Consistent marginals for a spin-½ chain of period two with XIZ, ZXX, YY, X and Z terms

Each cell n ∈ ℤ has two spins ½, with Pauli matrices (Xₙ, Yₙ, Zₙ) and (X′ₙ, Y′ₙ, Z′ₙ), and

H = Σₙ [XₙZₙ₊₁ − ZₙX′ₙXₙ₊₁ − Y′ₙYₙ₊₁ − 0.5 Xₙ − Zₙ].

Bound the ground-state energy per cell, e, by requiring a cluster's density matrix to look translation invariant.

Gaps and percentages come from the printed, rounded numbers, unless stated otherwise.

On the consecutive sites 1, 1′, 2, 2′, 3 (written 1…3), sharing each term equally among its copies gives

K = (1/2) (X₁Z₂ + X₂Z₃) − (1/2) (Z₁X′₁X₂ + Z₂X′₂X₃ + Y′₁Y₂ + Y′₂Y₃) − (1/6) (X₁ + X₂ + X₃) − (1/3) (Z₁ + Z₂ + Z₃),

whose translates add up to H. The lowest of the 32 levels of K is −2.4149. So e ≥ −2.415 (bounds are verified and rounded outwards). Averaged over translations, the true state has the same reduced density matrix (marginal) on sites 1, 1′, 2 and on 2, 2′, 3, and minimizing ⟨K⟩ under that condition raises the bound to −2.070. To see what matters, each row below requires one more operator to have the same mean on all its copies in the cluster. Each was picked for its gain and simplicity, from up to 13 tried at that step.

operator | copies' means in the previous optimal density matrix | e ≥ | part of the full gain so far | lost if only this row is dropped (from unrounded values)
Zₙ | 0.89, 0.56, 0.36 | −2.317 | 28% | 42%
Xₙ | −0.52, −0.19, 0.24 | −2.219 | 57% | 37%
ZₙZ′ₙ | −0.56, −0.20 | −2.162 | 73% | 10%
Y′ₙYₙ₊₁ | 0.55, 0.71 | −2.119 | 86% | 13%
ZₙX′ₙ | −0.48, −0.10 | −2.098 | 92% | 2%
ZₙX′ₙXₙ₊₁ | 0.70, 0.53 | −2.089 | 94% | 1%
X′ₙXₙ₊₁ | 0.43, 0.64 | −2.083 | 96% | 2%

The multipliers of these conditions add terms that cancel between translates. Rounded, they give the certificate

K′ = 0.5 X₁Z₂ + 0.5 X₂Z₃ − 0.42 Z₁X′₁X₂ − 0.58 Z₂X′₂X₃ − 0.88 Y′₁Y₂ − 0.12 Y′₂Y₃ − 0.38 X₁ − 0.12 X₂ + 0.1 Z₁ − 0.96 Z₂ − 0.14 Z₃ − 0.16 Z₁Z′₁ + 0.16 Z₂Z′₂ − 0.04 Z₁X′₁ + 0.04 Z₂X′₂ − 0.18 X′₁X₂ + 0.18 X′₂X₃.

The lowest of the 32 levels of K′ is −2.09601. So e ≥ −2.097. The last row's −2.083 uses the multipliers before rounding, and the full −2.070 uses all the conditions, in separate certificates.

Matrix-product states of bond dimension χ give e ≤ −2.0486 (χ = 2), −2.0548 (χ = 4) and −2.0549 (χ = 8 to 32). The best product state found has −1.4944, so the correlation energy is about 0.5605. The table's three lower bounds impose no condition, equal means for the terms of H, and equal marginals. The gap from the third to −2.0549 is given relative to the correlation energy.

best cluster tried of each length | states | no condition | terms of H | marginals | gap | time
1, 1′, 2 | 8 | −2.867 | −2.534 | −2.534 | 85% | 0.02 s
1′…3 | 16 | −2.566 | −2.322 | −2.315 | 46% | 0.02 s
1…3 | 32 | −2.415 | −2.159 | −2.070 | 2.7% | 0.04 s
1…3′ | 64 | −2.415 | −2.159 | −2.0616 | 1.2% | 0.08 s
1…4 | 128 | −2.315 | −2.089 | −2.0571 | 0.39% | 0.5 s
1…4′ | 256 | −2.315 | −2.089 | −2.0571 | 0.39% | 6 s

Hence −2.0571 ≤ e ≤ −2.0549. The lower bound comes from the marginals on sites 1…4, by a separate certificate that is not printed. On sites 1…4′, operators outside H close 94% of the gap left at −2.089.

uncertified mean | optimum on 5 spins | on 8 | trial state
XₙZₙ₊₁ | −0.321 | −0.293 | −0.288
ZₙX′ₙXₙ₊₁ | 0.590 | 0.572 | 0.567
Y′ₙYₙ₊₁ | 0.617 | 0.631 | 0.635
Xₙ | −0.164 | −0.165 | −0.163
Zₙ | 0.624 | 0.643 | 0.646
ZₙZ′ₙ | −0.328 | −0.360 | −0.371
ZₙX′ₙ | −0.188 | −0.174 | −0.162
X′ₙXₙ₊₁ | 0.640 | 0.660 | 0.666

The optimum has entropy 0.73 bits on sites 1…3 but 0.87 on 1, 1′, 2, a drop that no translation-invariant state can have. On 1…4′ the drop is 1.2 bits.

With coefficient g on O = Zₙ, equal marginals within sites 1…4 and freshly optimized trial states with χ ≤ 16 give:

g | e ≥ | e ≤ | product state | gap | ⟨O⟩ at the optimum | in the trial state
−0.25 | −1.730 | −1.708 | −1.288 | 5.2% | −0.265 | −0.460
−0.5 | −1.7695 | −1.7601 | −1.1941 | 1.7% | 0.447 | 0.523
−1 | −2.0571 | −2.0549 | −1.4944 | 0.39% | 0.643 | 0.646
−1.5 | −2.4007 | −2.3996 | −1.9188 | 0.23% | 0.726 | 0.728
−2 | −2.77927 | −2.77875 | −2.36737 | 0.13% | 0.785 | 0.786